SU(2) electrons at fillings 1/3, 3/5 and 11/10 of a Landau level that is 90% n = 1 and 10% n = 0, between two metal gates

Electrons with two degenerate flavours on the infinite plane are confined to a Landau level that is 90% n = 1 and 10% n = 0, with ν particles per flux quantum. Lengths are in magnetic lengths ℓ, and energies in e²/ℓ. Metal planes lie at distance 10 on both sides. The pair potential is v(r) = Σⱼ (−1)ʲ/√(r² + 400j²), summed over all integers j, with transform v̂(k) = 2π tanh(10k)/k. The level's form factor is F = 1 − (9/20)x, with x = k². We bound ε, the least interaction energy per particle less the uniform mean field, over all flavour states, in this projected model.

Bounds are rounded outwards: lower ones and their terms down, and upper ones (the trial states' energies) up. Gaps and percentages come from the printed numbers.

The guiding centres Rⱼ have a structure factor s = ⟨|Σⱼ exp(ik·Rⱼ)|²⟩/N ≥ 0, averaged over angles and without the mean density's peak. Write x = k² and [f] = ∫s f exp(−x/2) dx. A particle has on average aₘ = 2ν − 2(−1)ᵐ + [Lₘ] ≥ 0 partners of relative angular momentum m, with Laguerre's Lₘ(x). Swapping a pair's flavours gives −(−1)ᵐ, so the SU(2) generators' structure factor, also nonnegative, has moments [Lₘ]′ = 3 − (3/2)aₘ for even m and −3 + (1/2)aₘ for odd m. Pairs of holes can't be negative in number either, so aₘ ≥ 12 − 12/ν for odd m and 4 − 4/ν for even m. With U = (1 − (9/20)x)² v̂/(4π), ε = ε₀ + [U]/2, where ε₀ = −½∫U exp(−x/2) dx = −0.40902, rounded down. Since s ≥ 0, any W ≤ U has [W] ≤ [U], and any Y ≥ 0 has [Y] ≥ 0. A certificate is a W whose moment the constraints bound from below. Interval arithmetic proves each inequality for all x > 0.

ν = 1/3.
W = 0.092L₀ + 0.015L₁ + 0.077L₂ + 0.009L₃ = 0.193 − 0.196x + 0.104x²/2 − 0.009x³/6 ≤ U

x | 0.5 | 1 | 2.5 | 4 | 7 | 9.5 | 15
U | 0.4247 | 0.1512 | 0.0049 | 0.1600 | 0.8736 | 1.740 | 4.268
W | 0.1078 | 0.0475 | 0.0046 | 0.1450 | 0.8545 | 1.738 | 3.891

So [W] = 0.29 − 0.386ν + 0.092a₀ + 0.015a₁ + 0.077a₂ + 0.009a₃, and ε ≥ −0.4091 + 0.0806 = −0.3285.

ν = 3/5.
W = 0.062L₀ + 0.068L₂ + 0.006L₃ = 0.136 − 0.154x + 0.086x²/2 − 0.006x³/6 ≤ U

x | 0.5 | 1 | 2 | 2.7 | 4 | 7 | 13.1
U | 0.4247 | 0.1512 | 0.0035 | 0.0141 | 0.1600 | 0.8736 | 3.310
W | 0.0696 | 0.0240 | −0.0080 | 0.0140 | 0.1440 | 0.8220 | 3.250

So [W] = 0.248 − 0.272ν + 0.062a₀ + 0.068a₂ + 0.006a₃, and ε ≥ −0.40902 + 0.04240 = −0.36662.

ν = 11/10.
W = 0.04886L₀ − 0.000005L₁ + 0.051265L₂ − 0.000005L₃ − 0.000015L₄ + 0.000315L₅ = 0.100415 − 0.104025x + 0.05431x²/2 − 0.003085x³/6 + 0.00156x⁴/24 − 0.000315x⁵/120 ≤ U
Y = 0.00002L₀ − 0.00001L₁ + 0.00001L₂ − 0.00001L₃ + 0.00001L₄ − 0.00001L₅ = 0.00001 + 0.00003x − 0.00006x²/2 + 0.00007x³/6 − 0.00004x⁴/24 + 0.00001x⁵/120 ≥ 0

x | 0.5 | 1 | 1.4 | 2.4 | 4 | 7.4 | 10 | 16.8
U | 0.4247 | 0.1512 | 0.0579 | 0.0021 | 0.1600 | 0.9979 | 1.937 | 5.250
W | 0.0551 | 0.0231 | 0.0068 | 0.0020 | 0.0998 | 0.7459 | 1.649 | 5.244
Y | 0.00002 | 0.00002 | 0.00002 | 0.00002 | 0.0001 | 0.0002 | 0.0006 | 0.0261

So [W] − [Y]′ ≥ 0.01526 + 0.04889(a₀ − 4/11) + 0.05128(a₂ − 4/11) + 0.00032(a₅ − 12/11), and ε ≥ −0.40902 + 0.00763 = −0.40139.

Upper bounds come from Hartree–Fock states with full flavours and one partly filled. Uniform occupation f of a flavour gives its particles fε₀. Each crystal starts as named and is iterated towards self-consistency, which changes its pattern where marked.

State | ν = 1/3 | ν = 3/5 | ν = 11/10
uniform occupation | −0.136 | −0.2454 | −0.3755
stripes | −0.268 (period 4.8) | −0.3264 (period 4.7) | −0.3863 (period 6.7)
triangular Wigner crystal | −0.287 | −0.3332 (of holes) | −0.3895
triangular crystal of 2-particle bubbles | −0.271 | −0.3308 (of holes) | −0.3885 (relaxed to a honeycomb)
triangular crystal of 3-particle bubbles | −0.233 | −0.3153 (of holes) | –

Optimized lower bounds follow, first from the pair constraints up to a given m, and last with one group of them left out.

Constraints | ν = 1/3 | ν = 3/5 | ν = 11/10 | Time
s ≥ 0 alone | −0.410 | −0.4091 | −0.4091 | –
m ≤ 1 | −0.410 | −0.4091 | −0.4091 | 0.04 s
m ≤ 3 | −0.329 | −0.3659 | −0.4036 | 0.07 s
m ≤ 5 | −0.329 | −0.3659 | −0.4014 | 0.07 s
m ≤ 7 | −0.329 | −0.3658 | −0.4014 | 0.09 s
m ≤ 11 | −0.328 | −0.3657 | −0.4013 | 0.2 s
m ≤ 15 | −0.328 | −0.3655 | −0.4013 | 0.2 s
m ≤ 19 | −0.328 | −0.3655 | −0.4013 | 0.3 s
m ≤ 19 without aₘ ≥ 0 | −0.410 | −0.4091 | −0.4013 | –
m ≤ 19 without the flavour channel | −0.328 | −0.3658 | −0.4013 | –
m ≤ 19 without hole pairs | – | – | −0.4091 | –

With gaps relative to the best trial energy:
At ν = 1/3, −0.328 ≤ ε ≤ −0.287 (14%); at maximal polarization, the pair constraints of the one partly filled flavour give ε ≥ −0.326.
At ν = 3/5, −0.3655 ≤ ε ≤ −0.3332 (9.7%); at maximal polarization, the pair constraints of the one partly filled flavour give ε ≥ −0.3595.
At ν = 11/10, −0.4013 ≤ ε ≤ −0.3895 (3.0%); at maximal polarization, the pair constraints of the one partly filled flavour give ε ≥ −0.3901.

The first amplitudes at the relaxations' optima are uncertified, and 0 means under 0.0005.

m | 0 | 1 | 2 | 3 | 4 | 5 | 6 | 7
pseudopotential Vₘ | 0.554 | 0.373 | 0.365 | 0.243 | 0.194 | 0.164 | 0.143 | 0.127
ν = 1/3: aₘ with pair constraints | 0 | 0 | 0 | 0 | 0.49 | 5.36 | 0.12 | 0
in the best trial state | 0 | 0.28 | 0 | 1.40 | 0 | 2.08 | 0 | 1.52
ν = 3/5: aₘ with pair constraints | 0 | 1.71 | 0 | 0 | 4.04 | 2.05 | 0 | 1.87
in the best trial state | 0 | 1.72 | 0 | 2.67 | 0 | 2.74 | 0 | 2.19
ν = 11/10: aₘ with pair constraints | 0.36 | 3.93 | 0.36 | 3.03 | 3.00 | 1.09 | 1.62 | 5.41